Ground-state energy of soft matter in 4 dimensions with the flat-topped repulsion exp(−r⁴)

Identical classical particles lie in 4 dimensions at mean density 1, with the pair energy v(r) = exp(−r⁴). They may coincide. Bound e₀, the infimum of the energy per particle e over all periodic configurations, with any cell and any number of particles in it.

Bounds are rounded outwards (lower ones down, upper ones up). Unless stated otherwise, gaps come from the printed bounds.

Poisson summation gives, for any smooth and rapidly falling radial h,
e = [ĥ(0) − h(0)]/2 + ½ Σ n (v − h)(r) + ½ Σ m ĥ(k),
where n is the mean number of partners at distance r, m ≥ 0 is the Bragg intensity at |k| > 0 (1 for each reciprocal vector of a lattice), and transforms use exp(−2πik·x). The first term is Cohn and Kumar's bound if h ≤ v and ĥ ≥ 0. Numerically v̂(0) = 4.935, and v̂ dips to −0.10 at k = 0.96, so h = v isn't allowed. The D₄ crystal has its first Bragg shell at 1.189, and putting that at the dip would take (1.189/0.96)⁴ = 2.4 particles per site.

The best trial crystal from a wider scan, and four of its rivals, with each pair on a site costing v(0) = 1. Both v and e use the unrounded r, and e covers all shells, with the tail bounded.
crystal | per site | first three r (n) on other sites | v(r) | e, at most
D₄ | 2 | 1.414 (48), 2 (48), 2.449 (192) | 0.0183, 1.13×10⁻⁷, <10⁻¹² | 0.9396
A₄ | 2 | 1.375 (40), 1.945 (60), 2.382 (120) | 0.0279, 6.09×10⁻⁷, <10⁻¹² | 1.059
D₄ | 3 | 1.565 (72), 2.213 (72), 2.711 (288) | 0.00248, 3.8×10⁻¹¹, <10⁻¹² | 1.090
A₄* | 2 | 1.301 (20), 1.593 (40), 2.057 (40) | 0.0571, 0.00160, 1.7×10⁻⁸ | 1.104
A₄ | 3 | 1.522 (60), 2.152 (90), 2.636 (180) | 0.00467, 4.8×10⁻¹⁰, <10⁻¹² | 1.141

A certificate of degree 3. With x = 0.8πr² and y = πk²/0.8, the transform takes x, x², x³ times e⁻ˣ to 2 − y, 6 − 6y + y², 24 − 36y + 12y² − y³ times 0.8^(−2) e⁻ʸ. So
h = (0.997 + 0.0322x + 0.279x² − 0.046x³) e⁻ˣ has
ĥ = 0.8^(−2) (1.6314 − 0.0502y − 0.273y² + 0.046y³) e⁻ʸ.
Interval arithmetic proves h ≤ v and ĥ ≥ 0. It's nearly tight at r = 0 (v = 1.000, h = 0.9970), r = 1.52 (v = 0.004806, h = 0.004767) and k = 1.02 (ĥ = 0.00017). With ĥ(0) = 2.5491 it gives e₀ ≥ 0.77.

Higher degrees, verified in the same way, with the best of five widths. Gaps are relative to the upper bound. The shells (uncertified) are the first with a weight over 0.001 in the relaxed optimum, the cheapest n, m ≥ 0 that obey Poisson's formula to that degree. No configuration need have them.
degree | x/πr² | r (n) | k (m) | lower bound | gap | seconds (for that width)
3 | 0.8 | 0 (1.19), 1.518 (76) | 1.019 (32.3) | 0.781 | 17% | 0.07
7 | 0.4 | 0 (1.15), 1.463 (58.4), 2.358 (221) | 1 (27.6) | 0.8726 | 7.1% | 0.1
15 | 0.5 | 0 (1.16), 1.46 (57.2), 2.297 (168) | 0.993 (26.5), 1.563 (78.2) | 0.8854 | 5.8% | 0.2
27 | 0.8 | 0 (1.16), 1.459 (57.1), 2.292 (164) | 0.993 (26.4), 1.559 (75.8) | 0.8858 | 5.7% | 0.3
41 | 1 | 0 (1.16), 1.46 (57.1), 2.292 (164) | 0.993 (26.4), 1.559 (75.7) | 0.8858 | 5.7% | 0.6
So 0.8858 ≤ e₀ ≤ 0.9396.

The gap, from unrounded values, shell by shell in the best trial state:
shell | n or m | share of gap
r = 0 | 1 | under 0.1%
r = 1.414 | 48 | 31.7%
r = 2 | 48 | 43.4%
k = 1 | 24 | 0.7%
k = 1.414 | 24 | 15.3%
k = 1.732 | 96 | 3.9%
Farther shells supply 5.0%.

The last h also proves e₀ ≥ 1.3858ρ − 0.5 at every density ρ. If no two particles are closer than r₀, h ≤ v is only needed beyond it, and degree 41 gives e ≥ 0.8959 for r₀ = 0.1, e ≥ 0.9267 for r₀ = 0.2 and e ≥ 0.9795 for r₀ = 0.3. So no configuration that keeps all particles 0.3 apart can reach e₀.